What does it cost to align the spins of Cs¹⁰⁺?

Cs¹⁰⁺ (rhodium-like caesium) has 45 electrons and a fixed nucleus, with H = Σᵢ(−½∇ᵢ² − 55/rᵢ) + W (continuum, nonrelativistic, atomic units), where W sums 1/rᵢⱼ over 990 pairs. Bound the lowest energy E(S) at total spin S = 1/2, 7/2, 15/2, 21/2, 27/2, 33/2, 35/2, 43/2 and 45/2, and compare it with the ground state's, E₀.

Bounds, including those on the percentage cost of full polarization, are rounded outwards (lower ones down, upper ones up). Gaps and percentages come from the printed numbers.

The Hartree–Fock determinant [Kr] 4d⁹ ²D gives E₀ ≤ −7526. A multiplet of spin S or more has a component with 45/2 + S electrons up and 45/2 − S down, which fill levels separately. Without W, shell n holds n² of each at −1512.5/n²:

S | up, by shell | down, by shell | Σ 1/(2n²) | E(S) ≥
1/2 | 1 + 4 + 9 + 9 | 1 + 4 + 9 + 8 | 113/32 | −10683
7/2 | 1 + 4 + 9 + 12 | 1 + 4 + 9 + 5 | 113/32 | −10683
15/2 | 1 + 4 + 9 + 16 | 1 + 4 + 9 + 1 | 113/32 | −10683
21/2 | 1 + 4 + 9 + 16 + 3 | 1 + 4 + 7 | 776/225 | −10433
27/2 | 1 + 4 + 9 + 16 + 6 | 1 + 4 + 4 | 752/225 | −10111
33/2 | 1 + 4 + 9 + 16 + 9 | 1 + 4 + 1 | 728/225 | −9788
35/2 | 1 + 4 + 9 + 16 + 10 | 1 + 4 | 16/5 | −9680
43/2 | 1 + 4 + 9 + 16 + 14 | 1 | 139/50 | −8410
45/2 | 1 + 4 + 9 + 16 + 15 | 0 | 23/10 | −6958

This already excludes S = 45/2 for the ground state. Smearing the 45 electrons to Gaussians of width s lowers their repulsion, and their difference from a screening charge (charges q shaped like exp(−r²/a²)) has a positive Coulomb energy. Dropping that square gives Onsager's inequality W ≥ Σᵢu(rᵢ) − D, with u(r) = maxₛ[Σq erf(r/√(a² + s²))/r − 1/(√(2π)s)] and D = ΣΣqq′/√(π(a² + a′²)). That leaves independent electrons, whose lowest levels we add up. In −½∇² − 55/r + u with no condition on the spin, (q, a) = (1.7, 0.027), (6.2, 0.079), (16.9, 0.22), (19.9, 0.63) gives D ≤ 2648.50 and, per electron, the lower bounds 1s² −1282.14, 2s² −204.60, 2p⁶ −194.36, 3s² −48.59, 3p⁶ −44.05, 3d¹⁰ −35.39, 4s² −14.44, 4p⁶ −12.72, 4d⁹ −9.63, so E₀ ≥ −5046.89 − 2648.50 ≥ −7696.

Refitting the screening for each S, and taking a determinant of that spin, brackets each excitation energy:

S | determinant | E(S) ≤ | E(S) ≥ | E(S) − E₀
1/2 | [Kr] 4d⁹ | −7526 | −7696 | 0 to 170
7/2 | [Kr] 4d⁶ 4f² 5s | −7517 | −7685 | 0 to 179
15/2 | [Ar] 3d¹⁰ 4s² 4p³ 4d⁵ 4f⁶ 5s | −7495 | −7661 | 0 to 201
21/2 | [Ar] 3d⁸ 4s 4p³ 4d⁵ 4f⁷ 5s 5p² | −7429 | −7588 | 0 to 267
27/2 | [Ar] 3d⁵ 4s 4p³ 4d⁵ 4f⁷ 5s 5p³ 5d² | −7330 | −7480 | 46 to 366
33/2 | [Ne] 3s² 3p³ 3d⁵ 4s 4p³ 4d⁵ 4f⁷ 5s 5p³ 5d⁵ | −7195 | −7334 | 192 to 501
35/2 | [Ne] 3s 3p³ 3d⁵ 4s 4p³ 4d⁵ 4f⁷ 5s 5p³ 5d⁵ 5f | −7143 | −7278 | 248 to 553
43/2 | 1s² 2s 2p³ 3s 3p³ 3d⁵ 4s 4p³ 4d⁵ 4f⁷ 5s 5p³ 5d⁵ 5f⁵ | −6282 | −6383 | 1143 to 1414
45/2 | 1s 2s 2p³ 3s 3p³ 3d⁵ 4s 4p³ 4d⁵ 4f⁷ 5s 5p³ 5d⁵ 5f⁶ | −4957 | −5037 | 2489 to 2739

Here are the certificates for four of these rows. For S = 21/2, (q, a) = (1.9, 0.028), (6.8, 0.086), (16.7, 0.24), (19.1, 0.71) and D ≤ 2489.28 (the unrounded sum of self-energies near 51.4, 215, 464, 205 and cross terms near 161, 148, 57.6, 503, 205, 480). For S = 27/2, (q, a) = (2.2, 0.03), (7.7, 0.092), (16.2, 0.28), (18.3, 0.79) and D ≤ 2338.92 (the unrounded sum of self-energies near 64.4, 257, 374, 169 and cross terms near 198, 143, 57.5, 478, 200, 399). For S = 35/2, (q, a) = (2.6, 0.032), (9.4, 0.11), (15.3, 0.35), (17.5, 0.95) and D ≤ 2157.47 (the unrounded sum of self-energies near 84.3, 320, 267, 129 and cross terms near 241, 128, 54.0, 442, 194, 298). For S = 45/2, (q, a) = (2.1, 0.046), (6.6, 0.14), (16.4, 0.36), (19.9, 0.98) and D ≤ 1701.54 (the unrounded sum of self-energies near 38.2, 124, 298, 161 and cross terms near 106, 107, 48.1, 316, 150, 353). Lower bounds on the filled levels:

subshell | S = 21/2 | S = 27/2 | S = 35/2 | S = 45/2
1s | 1↑ 1↓ −1289.19 | 1↑ 1↓ −1294.68 | 1↑ 1↓ −1304.13 | 1↑ −1361.17
2s | 1↑ 1↓ −210.56 | 1↑ 1↓ −216.68 | 1↑ 1↓ −224.16 | 1↑ −252.09
2p | 3↑ 3↓ −200.59 | 3↑ 3↓ −206.70 | 3↑ 3↓ −214.59 | 3↑ −246.77
3s | 1↑ 1↓ −52.36 | 1↑ 1↓ −56.32 | 1↑ −61.35 | 1↑ −71.83
3p | 3↑ 3↓ −47.95 | 3↑ 3↓ −52.05 | 3↑ −57.26 | 3↑ −68.82
3d | 5↑ 3↓ −39.61 | 5↑ −44.26 | 5↑ −49.82 | 5↑ −62.85
4s | 1↑ −16.15 | 1↑ −17.81 | 1↑ −20.04 | 1↑ −23.67
4p | 3↑ −14.40 | 3↑ −16.05 | 3↑ −18.28 | 3↑ −22.12
4d | 5↑ −11.25 | 5↑ −12.90 | 5↑ −15.14 | 5↑ −19.11
4f | 7↑ −7.37 | 7↑ −8.92 | 7↑ −11.28 | 7↑ −14.82
5s | 1↑ −6.76 | 1↑ −7.30 | 1↑ −7.93 | 1↑ −9.00
5p | 2↑ −6.12 | 3↑ −6.62 | 3↑ −7.21 | 3↑ −8.30
5d | empty | 2↑ −5.45 | 5↑ −5.96 | 5↑ −6.97
5f | empty | empty | 1↑ −4.49 | 6↑ −5.21

So E(21/2) ≥ −5098.53 − 2489.28 ≥ −7588, E(27/2) ≥ −5140.12 − 2338.92 ≥ −7480, E(35/2) ≥ −5119.74 − 2157.47 ≥ −7278 and E(45/2) ≥ −3335.44 − 1701.54 ≥ −5037. As −7480 > −7526, every ground state of Cs¹⁰⁺ has S ≤ 25/2. S = 21/2 is not excluded: its determinant is 97 above the best one, but its gap is 159. Between neighbouring rows the bounds prove E(35/2) < E(43/2) and E(43/2) < E(45/2).

Each gap, split by evaluating the steps in the determinant, against its exchange energy X (uncertified):

S | gap | smearing loss | dropped square | the rest | X | gap/X
1/2 | 170 | 74 | 93 | 3 | 179 | 0.95
7/2 | 168 | 73 | 93 | 2 | 179 | 0.94
15/2 | 166 | 71 | 92 | 3 | 180 | 0.92
21/2 | 159 | 68 | 88 | 3 | 177 | 0.90
27/2 | 150 | 64 | 84 | 2 | 172 | 0.87
33/2 | 139 | 59 | 78 | 2 | 170 | 0.82
35/2 | 135 | 57 | 76 | 2 | 170 | 0.79
43/2 | 101 | 41 | 58 | 2 | 156 | 0.65
45/2 | 80 | 29 | 50 | 1 | 143 | 0.56

From S = 1/2 to 45/2 the antiparallel pairs, which no Fermi hole keeps apart, go from 506 to 0, and the smearing loss from 41% to 20% of X. Full polarization costs between 33.0% and 35.6% of the total binding energy.